7 to 59 fermions held together by a power-law potential in two dimensions

N identical fermions move in the two-dimensional continuum at zero total momentum, with H = Σpᵢ²/2m + Σv(rᵢⱼ) over all pairs and v(r) = r⁴. Units are ħ = m = 1. They have four spin states. Bound the bottom E of the spectrum when these hold 2 + 2 + 2 + 1, 3 + 2 + 2 + 2, 7 + 7 + 7 + 7 or 15 + 15 + 15 + 14 particles.

Bounds are rounded outwards (lower ones down, upper ones up), with each boson energy in the summary rounded up. Gaps come from the printed numbers.

Pairs. At zero total momentum H is the sum over pairs of ap² + v with a = 2/N (Hall–Post), so an even pair is above that operator's lowest even level, and an odd pair above its lowest odd one. Even pairs outnumber odd ones by at most Σ(column − row) over the Young diagram whose columns are the spin populations.
Stars. H is also half the sum, over each choice of a central particle, of the others moving independently around it in ap² + v with a = 1/(N − 1) (Lévy-Leblond). They must fill its levels by Pauli's rule. Let Fₙ be the sum of the lowest n states; labels such as 1p count the levels within a partial wave. A spin state with n particles then contributes [(N − n)Fₙ + nFₙ₋₁]/2.
Upper bounds come from determinants of oscillator orbitals, the lowest being exp(−r²/2s), filled in the order x, y, xx, xy, …. With Q quanta, their internal kinetic energy is (Q + (N − 1))/2s, and their potential energy is a sum of Talmi integrals Iₖ, the means of v in the densities r²ᵏ exp(−r²/2s). As v is convex in r², any tangent α + λr² lies below it, and that solvable problem bounds E from the same side (envelope theory).

N = 2 + 2 + 2 + 1. At a = 2/7 the even and odd levels are at least 1.017 and 2.340. The diagram gives 6, so on average at least 7.5 of the 21 pairs are odd, and E ≥ 13.5 × 1.017 + 7.5 × 2.340 ≥ 31.27. At a = 1/6 the lowest states are at or above 0.710 (1s) and 1.633 (1p ×2), so E ≥ 7.5 F₂ + 6 F₁ = 7.5 × 2.343 + 6 × 0.710 ≥ 21.83. The determinant has Q = 3 and ⟨H⟩ = 4.5/s + (51/4)I₀ + 6I₁ + (9/4)I₂. At s = 0.185, I₀, I₁, … ≈ 0.2738, 0.8214, 1.643, so ⟨H⟩ ≈ 24.32 + 12.12 and E ≤ 36.44. The tangent at r = 0.827 has α ≈ −0.4678 and λ ≈ 1.368, so E ≥ 21α + 9√(14λ) ≥ 29.56.

N = 3 + 2 + 2 + 2. At a = 2/9 the even and odd levels are at least 0.860 and 1.979. The diagram gives 6, so at least 15 of the 36 pairs are odd, and E ≥ 21 × 0.860 + 15 × 1.979 ≥ 47.74. At a = 1/8 the lowest states are at or above 0.586 (1s) and 1.348 (1p ×2), so E ≥ 3 F₃ + 12 F₂ + 3 F₁ = 3 × 3.282 + 12 × 1.934 + 3 × 0.586 ≥ 34.81. The determinant has Q = 5 and ⟨H⟩ = 6.5/s + (75/4)I₀ + 12I₁ + (21/4)I₂. At s = 0.168, I₀, I₁, … ≈ 0.22579, 0.67738, 1.3548, so ⟨H⟩ ≈ 38.690 + 19.475 and E ≤ 58.17. The tangent at r = 0.815 has α ≈ −0.44119 and λ ≈ 1.3284, so E ≥ 36α + 13√(18λ) ≥ 47.68.

N = 7 + 7 + 7 + 7. At a = 1/14 the even and odd levels are at least 0.4036 and 0.9286. The diagram gives −42, so at least 210 of the 378 pairs are odd, and E ≥ 168 × 0.4036 + 210 × 0.9286 ≥ 262.8. At a = 1/27 the lowest states are at or above 0.2605 (1s), 0.5993 (1p ×2), 0.9920 (1d ×2), 1.0588 (2s) and 1.4270 (1f ×2), so E ≥ 42 F₇ + 14 F₆ = 42 × 5.9289 + 14 × 4.5019 ≥ 312.0. The determinant has Q = 44 and ⟨H⟩ ≈ 35.5/s + 18636 s². At s = 0.0984, ⟨H⟩ ≈ 360.77 + 180.44 and E ≤ 541.3. The tangent at r = 0.793 has α ≈ −0.39545 and λ ≈ 1.2577, so E ≥ 378α + 71√(56λ) ≥ 446.3.

N = 15 + 15 + 15 + 14. At a = 2/59 the even and odd levels are at least 0.2456 and 0.5649. The diagram gives −319, so at least 1015 of the 1711 pairs are odd, and E ≥ 696 × 0.2456 + 1015 × 0.5649 ≥ 744.3. At a = 1/58 the lowest states are at or above 0.1564 (1s), 0.3600 (1p ×2), 0.5958 (1d ×2), 0.6360 (2s), 0.8571 (1f ×2), 0.9217 (2p ×2), 1.1397 (1g ×2), 1.2220 (2d ×2) and 1.2503 (3s), so E ≥ 66 F₁₅ + 45 F₁₄ + 7 F₁₃ = 66 × 12.2353 + 45 × 10.9850 + 7 × 9.7630 ≥ 1370.1. The determinant has Q = 156 and ⟨H⟩ ≈ 107/s + (1.6265×10⁵) s². At s = 0.069, ⟨H⟩ ≈ 1550.7 + 774.4 and E ≤ 2325.1. The tangent at r = 0.783 has α ≈ −0.37588 and λ ≈ 1.2262, so E ≥ 1711α + 214√(118λ) ≥ 1931.0.

Summary. The first bound puts every pair in the even level. The gap is between the best lower bound and the upper one, relative to the trial state's kinetic energy.
N | no Pauli rule | parity | stars | envelope | upper bound | gap
2 + 2 + 2 + 1 | 21.35 | 31.27 | 21.83 | 29.56 | 36.44 | 21% (parity)
3 + 2 + 2 + 2 | 30.96 | 47.74 | 34.81 | 47.68 | 58.17 | 27% (parity)
7 + 7 + 7 + 7 | 152.5 | 262.8 | 312.0 | 446.3 | 541.3 | 26% (envelope)
15 + 15 + 15 + 14 | 420.2 | 744.3 | 1370.1 | 1931.0 | 2325.1 | 25% (envelope)
Subtracting the energy of a Gaussian state of as many bosons proves that antisymmetry costs at least 31.27 − 21.70 = 9.57 for N = 7, 47.74 − 31.45 = 16.29 for N = 9, 446.3 − 155.0 = 291.3 for N = 28 and 1931.0 − 426.8 = 1504.2 for N = 59.